Ground-state conditions on ⟨XX + YY⟩ for the spin-1/2 XY model in a field on a bond-depleted triangular lattice, J = (1, 0.2, 0.5), h = 0.5

Spins 1/2 with Pauli matrices X, Y, Z sit on an infinite triangular lattice with 2/9 of its bonds removed. Its 2D cell has nine sites (A1, A2, B, C1 to C6), and C5(1,0) is C5 shifted by (1,0) cells. Each cell's 21 bonds form three symmetry classes:
class 1, J₁ = 1: C1–C4, C2–C3, C5–C6 (making dimers)
class 2, J₂ = 0.2: A1–C1, A1–C2, A1–C3, A1–C4, A1–C5(1,0), A1–C6(1,0), A2–C1(0,−1), A2–C2, A2–C3, A2–C4(0,−1), A2–C5, A2–C6 (making a connected net)
class 3, J₃ = 0.5: B–C1, B–C2, B–C3(−1,1), B–C4(−1,0), B–C5, B–C6(0,1) (making six-arm stars)
H = Σ J (XᵢXⱼ + YᵢYⱼ) − h Σ Zᵢ counts each bond once, with h = 0.5. Bound t₂, the mean of ⟨XX + YY⟩ over the class-2 bonds, from both sides, for every periodic state that has the least energy per site, e.

Bounds and ranges are rounded outwards (lower ends down, upper ends up), and a tiny safety margin can shift even round values. Widths and percentages come from the printed numbers.

Let t₁, t₂, t₃ be the means of ⟨XX + YY⟩ over each class and m(A), m(B), m(C) those of ⟨Z⟩ over each letter's sites. Then e = (1/3)t₁ + (4/15)t₂ + (1/3)t₃ − (1/9)m(A) − (1/18)m(B) − (1/3)m(C). Averaged over spin rotations about z, a bond has ⟨XX⟩ = ⟨YY⟩ = t/2. A ground state is stationary, ⟨[H, O]⟩ = 0 for any local O. It is also stable, ⟨P†[H, P]⟩ ≥ 0, as no local operator P can lower its energy (Bratteli–Kishimoto–Robinson). Both conditions are linear in the state, so they survive averaging over symmetries.

Call A1 site 0 and its neighbours C1, C2, C3, C4, C5(1,0), C6(1,0) sites 1 to 6. Then
  [H, X₀]/2i = −0.5 Y₀ − 0.2 Z₀Y₁ − 0.2 Z₀Y₂ − 0.2 Z₀Y₃ − 0.2 Z₀Y₄ − 0.2 Z₀Y₅ − 0.2 Z₀Y₆
  [H, Y₀]/2i = 0.5 X₀ + 0.2 Z₀X₁ + 0.2 Z₀X₂ + 0.2 Z₀X₃ + 0.2 Z₀X₄ + 0.2 Z₀X₅ + 0.2 Z₀X₆
For P = aX₀ + ibY₀, stability reads a²(0.5 m(A) − 0.6 t₂) + 2ab(−0.5) + b²(0.5 m(A) − 0.6 t₂) ≥ 0 for all real a and b. In particular a = ±b gives m(A) − 1.2 t₂ − 1 ≥ 0 and m(A) − 1.2 t₂ + 1 ≥ 0.
Stationarity of Y₀X₁, with equivalent strings merged and A2(0,1) as site 7 and B as site 8, is
  0.2 m(A) − 0.2 m(C) − ⟨Y₀Z₁Y₄⟩ − 0.2 ⟨Y₀Z₁Y₇⟩ − 0.5 ⟨Y₀Z₁Y₈⟩ + 0.2 ⟨Z₀X₁X₂⟩ + 0.4 ⟨Z₀X₁X₃⟩ + 0.2 ⟨Z₀X₁X₄⟩ + 0.2 ⟨Z₀X₁X₆⟩ = 0.

Any state bounds e from above. These repeat a unit along the given cell vectors, perhaps with commuting or disjoint gates on top, so that interval arithmetic can evaluate them on the infinite lattice.
optimized unit | repeated by | e ≤
27 unentangled spins | (1,1) (1,−2) | −0.8045
27 spins with 63 commuting gates exp(−iθSᶻSᶻ), one a bond, in local axes | (1,1) (1,−2) | −0.9308
one 15-site and one 12-site cluster | (1,1) (1,−2) | −0.9343
one 15-site and one 12-site cluster joined by four 4-site, three 3-site and one 2-site gate | (1,1) (1,−2) | −0.9462

The matrix ⟨P†Q⟩ over any list of operators is positive semidefinite in every state. A ground state averaged over symmetries keeps its energy, so entries can be equated under translations and 12 point operations, and many vanish or coincide by spin symmetries and time reversal. Optimizing over the remaining entries, or moments, is a semidefinite program, whose dual certificate is verified in interval arithmetic. Lists are centred on A1, B and C1, with 1 included, and reach is the sum of an operator's sites' distances from the centre, in bonds. This positivity uses X, Y, Z to reach 2 (39+57+51); H's own bond strings to reach 3 (42+48+40); other Pauli strings on bonds to reach 2 (63+42+42); products of spins two steps apart to reach 2 (162+243+144). Stability uses X, Y, Z to reach 1 (21+21+15); bond strings to reach 1 (54+54+36). The equations come from those short products O of two listed operators whose commutator needs no new moment. Each row minimizes and maximizes t₂, and also e where no trial energy is assumed.
row | constraints | moments | equations | t₂ | width, of the possible 4 | e | seconds for t₂
1 | positivity, and e at most the unentangled state's | 1391 | 0 | −0.568 to 0.248 | 20% | ≥ −1.0010 | 9
2 | positivity, and e at most the best trial state's | 1391 | 0 | −0.221 to 0.084 | 7.6% | ≥ −1.0010 | 8
3 | positivity and stationarity, with no trial state | 1391 | 21 | −1.068 to 1.077 | 54% | −1.0004 to 1.1578 | 8
4 | row 3, and stability for P on one site | 1391 | 21 | −0.894 to 0.001 | 22% | −1.0004 to −0.4999 | 8
5 | row 3, and stability for sums of one-site operators | 1391 | 21 | −0.808 to 0.001 | 20% | −1.0004 to −0.4999 | 8
6 | row 5, with bond strings in those sums | 1391 | 21 | −0.360 to 0.001 | 9.0% | −1.0004 to −0.7747 | 10
7 | row 6 without stationarity | 1391 | 0 | −0.380 to 0.001 | 9.5% | −1.0010 to −0.7693 | 6
8 | row 6, and e at most the best trial state's | 1391 | 21 | −0.192 to 0.001 | 4.8% | ≥ −1.0004 | 10
9 | row 8 with longer lists | 3550 | 162 | −0.148 to 0.000 | 3.7% | ≥ −0.9859 | 74

Row 9 takes X, Y, Z to reach 3 (93+111+93); H's own bond strings to reach 4 (42+72+52); other Pauli strings on bonds to reach 3 (147+168+140) for positivity and X, Y, Z to reach 2 (39+57+51); bond strings to reach 2 (81+54+54) for stability. The trial energy alone (row 2) leaves a window of 0.305, stability and stationarity alone (row 6) leave 0.361, and together (row 8) they leave 0.193. With no wavefunction at all, the conditions prove e ≤ −0.7747, which is weaker than even the unentangled state.

The rows' certificates aren't printed. Row 9 gives the best lower bound on e, and a trial state the best upper one. So −0.9859 ≤ e ≤ −0.9462, which is 0.1417 to 0.1814 below the unentangled state's −0.8045. Diagonalizing 9 sites with periods (1,0) (0,1) gives an uncertified −0.8333, which the upper bound rules out for the infinite lattice.
The result is −0.148 ≤ t₂ ≤ 0.000, from row 9. The unentangled state has 0.000, and the best trial state has −0.009. Row 8 also bounds other symmetry-averaged means:
mean | proved range
t₁ | −1.899 to −1.154
t₃ | −1.023 to −0.466
m(A) | ≥ 0.782
XX on A1–A2 (2 steps apart) | −0.039 to 0.177
XX on A1–B (2 steps apart) | −0.085 to 0.168
XX on A1–C5 (3 steps apart) | −0.237 to 0.172

At other fields, row 6 needs no trial state to give:
h | t₂ | e | width of e's range, relative to its lower end
0.1 | −0.405 to 0.001 | −0.8958 to −0.6920 | 23%
0.3 | −0.406 to 0.001 | −0.9432 to −0.7326 | 22%
0.7 | −0.283 to 0.001 | −1.0669 to −0.8242 | 23%
0.9 | −0.203 to 0.001 | −1.1468 to −0.9306 | 19%
1.3 | −0.067 to 0.001 | −1.3761 to −1.2999 | 5.5%